The order of the low levels of Be₄¹⁴⁺ (regular tetrahedron, R = 0.8 bohr)

Two electrons move in the continuum around fixed nuclei: Be(1), Be(2), Be(3) and Be(4) form a regular tetrahedron of edge R, where R = 0.8. In atomic units Ĥ = h₁ + h₂ + 1/r₁₂, with h = −∇²/2 − 4/r_Be(1) − 4/r_Be(2) − 4/r_Be(3) − 4/r_Be(4). Energies omit the nuclear repulsion, 6·16/0.8 = 120. The point group is Td, with Be(1) at (0.28, 0.28, 0.28), Be(2) at (−0.28, −0.28, 0.28), Be(3) at (0.28, −0.28, −0.28) and Be(4) at (−0.28, 0.28, −0.28). Levels are numbered 1¹A₁, 2¹A₁, … in each sector. How much of their order can be proved?

Bounds are rounded outwards (lower ones down, upper ones up). Gaps come from the printed numbers.

The states of h below −8.7 are counted by the eigenvalues above 1 of its Birman–Schwinger kernel. Expanding that in 1540 Sturmians, with a bound on the rest, shows that eigenvalue number 15 is at most 0.954, so there are only 14: 3×a₁ + 3×t₂ + e. Gaussian orbitals |i⟩ approximate those, and 2×a₁ + t₂ + e more allow for correlation. Bounds on their residuals prove h ≥ Σ eᵢ|i⟩⟨i| − 8.7(1 − P), where P projects on all 21. These are the main ones used below, with their radius about the centre of charge and their e:

orbital | √⟨r²⟩ | e
1a₁ | 0.490 | −26.539
1t₂ | 0.599 | −21.193
2a₁ | 0.916 | −13.216
2t₂ | 0.808 | −13.179
1e | 0.88 | −12.003
3t₂ | 1.2 | −10.091

Without repulsion a configuration has its bare energy, the sum of its e. A state with an electron outside P is only known to lie above −26.539 − 8.7 = −35.239, a ceiling on every bound from these orbitals. Bazley's projection restores part of the repulsion: by Cauchy–Schwarz, 1/r₁₂ is at least the operator that is (Q r₁₂ Q)⁻¹ on a set Q of configurations and 0 elsewhere, so that replacement lowers every level. Here Q holds all 441 products, and the true Ĥ in the same space gives upper bounds (17 s). Each gap is relative to the level's distance below the one-electron ion at −26.538.

level | leading configuration (uncertified) | its bare energy | lower | upper | gap
1¹A₁ | (1a₁)² 99% | −26.539 − 26.539 = −53.078 | −51.267 | −51.160 | 0.43%
1³T₂ | 1a₁ 1t₂ over 99% | −26.539 − 21.193 = −47.732 | −46.429 | −46.387 | 0.21%
1¹T₂ | 1a₁ 1t₂ 98% | −26.539 − 21.193 = −47.732 | −45.878 | −45.679 | 1.0%
1³T₁ | (1t₂)² over 99% | −21.193 − 21.193 = −42.386 | −41.148 | −41.097 | 0.35%
1¹E | (1t₂)² 99% | −21.193 − 21.193 = −42.386 | −41.124 | −41.062 | 0.43%
2¹T₂ | (1t₂)² 95% | −21.193 − 21.193 = −42.386 | −40.658 | −40.434 | 1.6%
2¹A₁ | (1t₂)² 98% | −21.193 − 21.193 = −42.386 | −40.358 | −40.041 | 2.3%
1³A₁ | 1a₁ 2a₁ over 99% | −26.539 − 13.216 = −39.755 | −38.633 | −38.584 | 0.41%
2³T₂ | 1a₁ 2t₂ over 99% | −26.539 − 13.179 = −39.718 | −38.513 | −38.440 | 0.61%
3¹A₁ | 1a₁ 2a₁ 98% | −26.539 − 13.216 = −39.755 | −38.422 | −38.287 | 1.1%
3¹T₂ | 1a₁ 2t₂ 96% | −26.539 − 13.179 = −39.718 | −38.370 | −38.204 | 1.4%
1³E | 1a₁ 1e over 99% | −26.539 − 12.003 = −38.542 | −37.415 | −37.339 | 0.70%
2¹E | 1a₁ 1e 98% | −26.539 − 12.003 = −38.542 | −37.345 | −37.219 | 1.2%
3³T₂ | 1a₁ 3t₂ over 99% | −26.539 − 10.091 = −36.630 | −35.770 | −35.669 | 1.1%
4¹T₂ | 1a₁ 3t₂ 98% | −26.539 − 10.091 = −36.630 | −35.741 | −35.582 | 1.8%

The same calculation puts every other level at −35.239 or above, so exactly 3·1 + 2·2 + 5·3 + 1·6 + 4·9 = 64 states lie lower, counting each level's spin and spatial degeneracy. The proved order is 1¹A₁ < 1³T₂ < 1¹T₂ < {1³T₁, 1¹E} < 2¹T₂ < 2¹A₁ < 1³A₁ < 2³T₂ < {3¹A₁, 3¹T₂} < {1³E, 2¹E} < {3³T₂, 4¹T₂}, with overlapping enclosures in braces. Repulsion puts 2³T₂ below 3¹A₁, although 1a₁ 2t₂ starts 0.037 above 1a₁ 2a₁.

Separate Temple–Lehmann bounds with correlated Gaussians narrow 1¹A₁ to [−51.167914, −51.167809], 1³T₂ to [−46.389519, −46.389395], 1¹T₂ to [−45.696985, −45.696603], 2¹A₁ to [−40.0714, −40.0672] and 3¹A₁ to [−38.3096, −38.3031].

Where one configuration makes up at least half of both a triplet and a singlet of the same symmetry, the best of these enclosures test Hund's rule. The means are those of the pure configuration in each spin:

configuration | levels | ⟨r₁₂⟩ | ⟨1/r₁₂⟩ | singlet − triplet | lower level
1a₁ 1t₂ | 1³T₂, 1¹T₂ | 0.825, 0.612 | 1.36, 2.18 | [0.692410, 0.692916] | triplet
1a₁ 2a₁ | 1³A₁, 3¹A₁ | 0.977, 0.939 | 1.19, 1.53 | [0.2744, 0.3299] | triplet
1a₁ 2t₂ | 2³T₂, 3¹T₂ | 0.895, 0.867 | 1.29, 1.49 | [0.070, 0.309] | triplet
1a₁ 1e | 1³E, 2¹E | 0.951, 0.936 | 1.22, 1.35 | [−0.006, 0.196] | undecided
1a₁ 3t₂ | 3³T₂, 4¹T₂ | 1.23, 1.22 | 0.963, 1.06 | [−0.072, 0.188] | undecided